Free energy of the spin-½ Heisenberg model on the kagome lattice with two types of bond at T = 4

The infinite kagome lattice has sites A, B and C in each cell (x,y). With a bare letter meaning cell 0, the bonds of type 1 are the translates of A–B, A–C and B–C; those of type 2 are the translates of A–B(−1,0), A–C(0,−1) and B–C(1,−1). Each site has Pauli matrices σ = (X, Y, Z), and H is the sum of σᵢ·σⱼ over bonds of type 1 and −(1/2) σᵢ·σⱼ over bonds of type 2. Bound f = −T ln tr e^(−H/T) per site.

Bounds are rounded outwards (lower ones down, upper ones up). Gaps and their scale Δ come from the printed numbers, and Δ is rounded up.

Cover the lattice with copies of a tile of N sites. The product of their Gibbs states gives Nf ≤ −T ln tr e^(−H_tile/T) + ⟨cut bonds⟩ (Gibbs–Bogoliubov). For a lower bound, put bonds related by H's symmetries in one class, and divide each coupling in the tile by the share of its class that the tiles keep. H is then the mean of that tiling's symmetric images, and as f is concave in H, Nf is at least the scaled tile's free energy.

The tile 1 = A, 2 = B, 3 = C has these levels.
total spin 1/2: −3 (×2)
total spin 3/2: 3
The trace is 4e^(3/4) + 4e^(−3/4) ≈ 10.3575, and the cut bonds average zero, so f ≤ −3.1169. It lacks a class of bond, and so gives no lower bound.

The tile 1 = A(0,−1), 2 = B(0,−1), 3 = C(0,−1), 4 = A, 5 = B, 6 = C, repeated by (1,0) and (0,2), has these levels.
total spin 0: −13/2 (×2), (1 − 2√41)/2, −9/2, (1 + 2√41)/2
total spin 1: the characteristic polynomial has the factor 8E³ − 4E² − 330E − 35, and the levels are −13/2, −6.122, (−5 − 4√3)/2 (×2), −1/2, −0.106, (−5 + 4√3)/2 (×2), 6.728
total spin 2: −1/2 (×3), (7 − 4√2)/2, (7 + 4√2)/2
total spin 3: 11/2
With them unrounded, the trace is 5e^(13/8) + 3e^(1.53) + 6e^(1.49) + e^(1.48) + e^(9/8) + … ≈ 109.31, so f ≤ −3.1294. Scaling 3–4 by 6 makes the trace 5e^(9/4) + 3e^(1.94) + 6e^(1.89) + e^(1.70) + 18e^(3/4) + … ≈ 166.0, so f ≥ −3.4080.

These are the bounds from the tiles found to keep the most squared coupling, with times that leave out that search.
N | bonds kept | f ≥ | f ≤ | time
3 | 3 of 6 | – | −3.1169 | 0.01 s
6 | 7 of 12 | −3.4080 | −3.1294 | 0.02 s
9 | 12 of 18 | −3.3282 | −3.1435 | 0.08 s
12 | 17 of 24 | −3.2871 | −3.1494 | 2 s

Now order the sites by y, then x, then letter. Give each a shield, a few earlier sites, and let h be its bonds to earlier sites. By strong subadditivity, f is at least the mean over sites of ⟨h⟩ − T[S(site and shield) − S(shield)]. Each term alone is at least −T ln λmax(R), where R is e^(−h/T) traced over the site.
A has the earlier neighbours B(−1,0), C(0,−1), and R has eigenvalues 2.000, 2.116 (×3). Its shield then grows by C(1,−1), C(−1,0), C(2,−1), C(−2,0).
B has the earlier neighbours A, C(1,−1), and R has eigenvalues 2.205 (×3), 2.476. Its shield then grows by C(2,−1), C(−1,0), C(3,−1), C(−2,0).
C has the earlier neighbours B, A, and R has eigenvalues 2.000, 2.621 (×3). Its shield then grows by C(−1,0), C(2,−1), C(−2,0), C(1,−1).
So −(4/3) ln(2.116 × 2.476 × 2.621) gives f ≥ −3.50. The Markov entropy decomposition instead minimizes that mean over density matrices that agree wherever their images under H's symmetries overlap, with shields grown to k sites. Its gap to the best tiling's f ≤ −3.1494 is given relative to Δ = 0.433, the most that the best lower bound lets f lie below −T ln 2.
k | unknown averages | f ≥ | gap/Δ | time
2 | 3 | −3.2266 | 18% | 0.1 s
3 | 19 | −3.2077 | 13% | 0.2 s
4 | 66 | −3.2070 | 13% | 0.4 s
5 | 277 | −3.2069 | 13% | 2 s
6 | 941 | −3.2055 | 13% | 15 s

These are some uncertified averages in the density matrices that attain those bounds, with a dash where none of them holds the sites.
average | k = 2 | k = 3 | k = 6
⟨XX⟩ on A, B | −0.213 | −0.211 | −0.210
⟨XX⟩ on A, B(−1,0) | 0.137 | 0.118 | 0.115
⟨ZZ⟩ on A, C(1,−1) | −0.451 | −0.023 | −0.023
⟨ZZ⟩ on B(−1,0), C(1,−1) | – | −0.006 | −0.002
⟨ZZ⟩ on C(0,−1), C(1,−1) | – | −0.002 | 0.002
⟨ZZ⟩ on A, C(2,−1) | – | 0.019 | 0.0004
⟨ZZ⟩ on B, C(−1,0) | – | 0.019 | 0.005

For comparison, the high-temperature series −T ln 2 − (15/8)T⁻¹ + (217/64)T⁻³ is no bound. It is set beside the bounds on f here.
T | k = 4 ≥ | tiles ≤ | series
16 | −11.208 | −11.193 | −11.207
8 | −5.775 | −5.746 | −5.773
4 | −3.207 | −3.149 | −3.188
2 | −2.122 | −2.005 | −1.900
1 | −1.733 | −1.529 | 0.822